Charge transfer with four strictly correlated electrons on 9 sites of a simple cubic lattice

A finite lattice model has four electrons, at most two per site. The sites are A (2,0,0), B (2,1,0), C (3,1,0), D (0,0,1), E (1,0,1), F (2,0,1), G (1,0,2), H (2,0,2), J (2,0,3). The Coulomb pair energy 36/r is rounded to w = 36, 25, 21, 18, 16, 15, 13, 12, 11, 11 at squared distances r² = 1, 2, 3, 4, 5, 6, 8, 9, 10, 11. A pair on one site has w = 110. For 0 ≤ x ≤ 1 the mean occupations are ρ = A 0.3, B 0.2, C 0.2, D x, E 0.4, F 1, G 0.3, H 1.3 − x, J 0.3. A plan is a mixture of configurations (lists of occupied sites) with these means, and V(x) is the least mean repulsion of any plan.

The pair energies are
    A   B   C   D   E   F   G   H   J
A 110  36  25  16  25  36  16  18  12
B     110  36  15  21  25  15  16  11
C         110  11  15  21  12  15  11
D             110  36  18  25  16  13
E                 110  36  36  25  16
F                     110  25  36  18
G                         110  36  25
H                             110  36
J                                 110

Lower bounds. For a potential u on the sites, let c be the least of repulsion minus summed u over the 414 configurations. Averaging over a plan gives V(x) ≥ c + Σ u_i ρ_i(x), a line of slope u_D − u_H. Each u below is optimal at the stated x, and a configuration that attains c is in brackets.
1. At x = 0, u = (22, 7, 0, 0, 33, 66, 30, 117, 19) has c = 221 − 289 = −68 (AEHH) and Σuρ = 254 − 117x, so V ≥ 186 − 117x.
2. At x = 1, u = (24, 10, 0, 20, 51, 109, 26, 30, 0) has c = 136 − 179 = −43 (ADFG) and Σuρ = 185.4 − 10x, so V ≥ 142.4 − 10x.
3. Lines 1 and 2 cross at x ≈ 0.41, where u = (25, 11, 0, 14, 47, 114, 41, 54, 19) has c = 140 − 207 = −67 (ADFH) and Σuρ = 230.7 − 40x, so V ≥ 163.7 − 40x.
4. Lines 1 and 3 cross at x ≈ 0.29, where u = (23, 9, 0, 3, 34, 65, 30, 115, 19) has c = 140 − 206 = −66 (ADFH) and Σuρ = 251.5 − 112x, so V ≥ 185.5 − 112x.
5. Lines 2 and 3 cross at x = 0.71, where u = (24, 10, 0, 19, 51, 109, 39, 43, 12) has c = 136 − 191 = −55 (ADFG) and Σuρ = 209.8 − 24x, so V ≥ 154.8 − 24x.
6. Lines 1 and 4 cross at x = 0.1, where u = (24, 10, 0, 3, 35, 67, 30, 116, 19) has c = 140 − 210 = −70 (ADFH) and Σuρ = 255.7 − 113x, so V ≥ 185.7 − 113x.
7. Lines 3 and 4 cross at x ≈ 0.30, where u = (23, 9, 0, 12, 43, 112, 39, 54, 19) has c = 140 − 201 = −61 (ADFH) and Σuρ = 225.5 − 42x, so V ≥ 164.5 − 42x.
8. Lines 3 and 5 cross at x ≈ 0.56, where u = (24, 10, 0, 16, 48, 111, 40, 51, 19) has c = 140 − 202 = −62 (ADFH) and Σuρ = 223.4 − 35x, so V ≥ 161.4 − 35x.
9. Lines 2 and 5 cross at x ≈ 0.89, where u = (24, 10, 0, 20, 51, 109, 38, 42, 12) has c = 136 − 191 = −55 (ADFG) and Σuρ = 208.2 − 22x, so V ≥ 153.2 − 22x.
10. Lines 1 and 6 cross at x ≈ 0.08, where u = (22, 8, 0, 1, 33, 65, 30, 116, 19) has c = 221 − 287 = −66 (AEHH) and Σuρ = 251.9 − 115x, so V ≥ 185.9 − 115x.
11. Lines 3 and 8 cross at x = 0.46, where u = (25, 11, 0, 16, 49, 113, 41, 52, 19) has c = 140 − 206 = −66 (ADFH) and Σuρ = 227.9 − 36x, so V ≥ 161.9 − 36x.

Upper bounds. At both ends, and wherever the highest line changes, a plan attains it:
x = 0: 0.3 EFHJ + 0.2 AFGH + 0.2 BFHH + 0.1 AFHH + 0.1 CEFH + 0.1 CFGH costs 0.3·167 + 0.2·167 + 0.2·239 + 0.1·254 + 0.1·148 + 0.1·145 = 186.
Lines 1 and 10, x = 0.1/2 = 0.05: 0.25 AFGH + 0.25 EFHJ + 0.2 BFHH + 0.15 CEFH + 0.05 AFHJ + 0.05 CFGH + 0.05 DFHH costs 0.25·167 + 0.25·167 + 0.2·239 + 0.15·148 + 0.05·156 + 0.05·145 + 0.05·232 = 180.15.
Lines 10 and 6, x = 0.2/2 = 0.1: 0.3 AFGH + 0.2 CEFH + 0.2 EFHJ + 0.1 BFHH + 0.1 BFHJ + 0.1 DFHH costs 0.3·167 + 0.2·148 + 0.2·167 + 0.1·239 + 0.1·142 + 0.1·232 = 174.4.
Lines 6 and 4, x = 0.2: 0.3 AFGH + 0.2 CEFH + 0.2 EFHJ + 0.1 BDFH + 0.1 BFHJ + 0.1 DFHH costs 0.3·167 + 0.2·148 + 0.2·167 + 0.1·126 + 0.1·142 + 0.1·232 = 163.1.
Lines 4 and 7, x = 21/70 = 0.3: 0.3 AFGH + 0.3 EFHJ + 0.2 BDFH + 0.1 CDFH + 0.1 CEFH costs 0.3·167 + 0.3·167 + 0.2·126 + 0.1·117 + 0.1·148 = 151.9.
Lines 7 and 3, x = 0.8/2 = 0.4: 0.2 BDFH + 0.2 CEFH + 0.2 EFHJ + 0.1 ADFH + 0.1 AFGH + 0.1 AFGJ + 0.1 DFGH costs 0.2·126 + 0.2·148 + 0.2·167 + 0.1·140 + 0.1·167 + 0.1·132 + 0.1·156 = 147.7.
Lines 3 and 11, x = 1.8/4 = 0.45: 0.2 CEFH + 0.15 ADFH + 0.15 AFGJ + 0.15 BDFH + 0.15 DFGH + 0.15 EFHJ + 0.05 BEFH costs 0.2·148 + 0.15·140 + 0.15·132 + 0.15·126 + 0.15·156 + 0.15·167 + 0.05·159 = 145.7.
Lines 11 and 8, x = 0.5: 0.2 ADFH + 0.2 BDFH + 0.2 CEFH + 0.1 AFGJ + 0.1 DFGH + 0.1 EFGJ + 0.1 EFHJ costs 0.2·140 + 0.2·126 + 0.2·148 + 0.1·132 + 0.1·156 + 0.1·156 + 0.1·167 = 143.9.
Lines 8 and 5, x = 6.6/11 = 0.6: 0.3 ADFH + 0.2 BDFH + 0.2 CEFH + 0.2 EFGJ + 0.1 DFGJ costs 0.3·140 + 0.2·126 + 0.2·148 + 0.2·156 + 0.1·124 = 140.4.
Lines 5 and 9, x = 1.6/2 = 0.8: 0.3 ADFH + 0.2 BEFJ + 0.2 CDFG + 0.2 DEFH + 0.1 DFGJ costs 0.3·140 + 0.2·127 + 0.2·112 + 0.2·167 + 0.1·124 = 135.6.
Lines 9 and 2, x = 10.8/12 = 0.9: 0.2 ADFH + 0.2 CDFG + 0.2 DEFJ + 0.1 ADFG + 0.1 BDFH + 0.1 BEFJ + 0.1 DEFH costs 0.2·140 + 0.2·112 + 0.2·137 + 0.1·136 + 0.1·126 + 0.1·127 + 0.1·167 = 133.4.
x = 1: 0.3 DEFJ + 0.2 ADFG + 0.2 BDFH + 0.1 ADFH + 0.1 CDEF + 0.1 CDFG costs 0.3·137 + 0.2·136 + 0.2·126 + 0.1·140 + 0.1·137 + 0.1·112 = 132.4.
Mixing neighbouring plans attains it in between, so V is exact throughout. Its greatest sag below its end-to-end chord is 18.02, and relative to that the largest gap was 50% with 2 lines, 14% with 3 or 4, 2.7% with 5 to 7, 0.95% with 8, 0.28% with 9 and 0.22% with 10.

At a kink two potentials are optimal, so their difference stops a combination of counts n from fluctuating:
x | slope | in every optimal plan
0.05 | −117 → −115 | n(BD) − n(FH) = −2
0.1 | −115 → −113 | n(CGHJ) = 2
0.2 | −113 → −112 | n(CDGJ) − n(F) = 0
0.3 | −112 → −42 | 47n(F) + 9n(DEG) − 61n(H) = −5, and also n(H) = 1
0.4 | −42 → −40 | n(E) − n(CHJ) = −1
0.45 | −40 → −36 | 2n(DE) − n(F) − 2n(H) = −1
0.5 | −36 → −35 | n(CDJ) − n(F) = 0
0.6 | −35 → −24 | 3n(DE) − n(G) − 2n(F) − 7n(J) − 8n(H) = −7, and also n(DE) = 1
0.8 | −24 → −22 | n(D) − n(GH) = 0
0.9 | −22 → −10 | n(GHJ) = 1
For any bias b between −112 and −42, V(x) − bx is least at x = 0.3.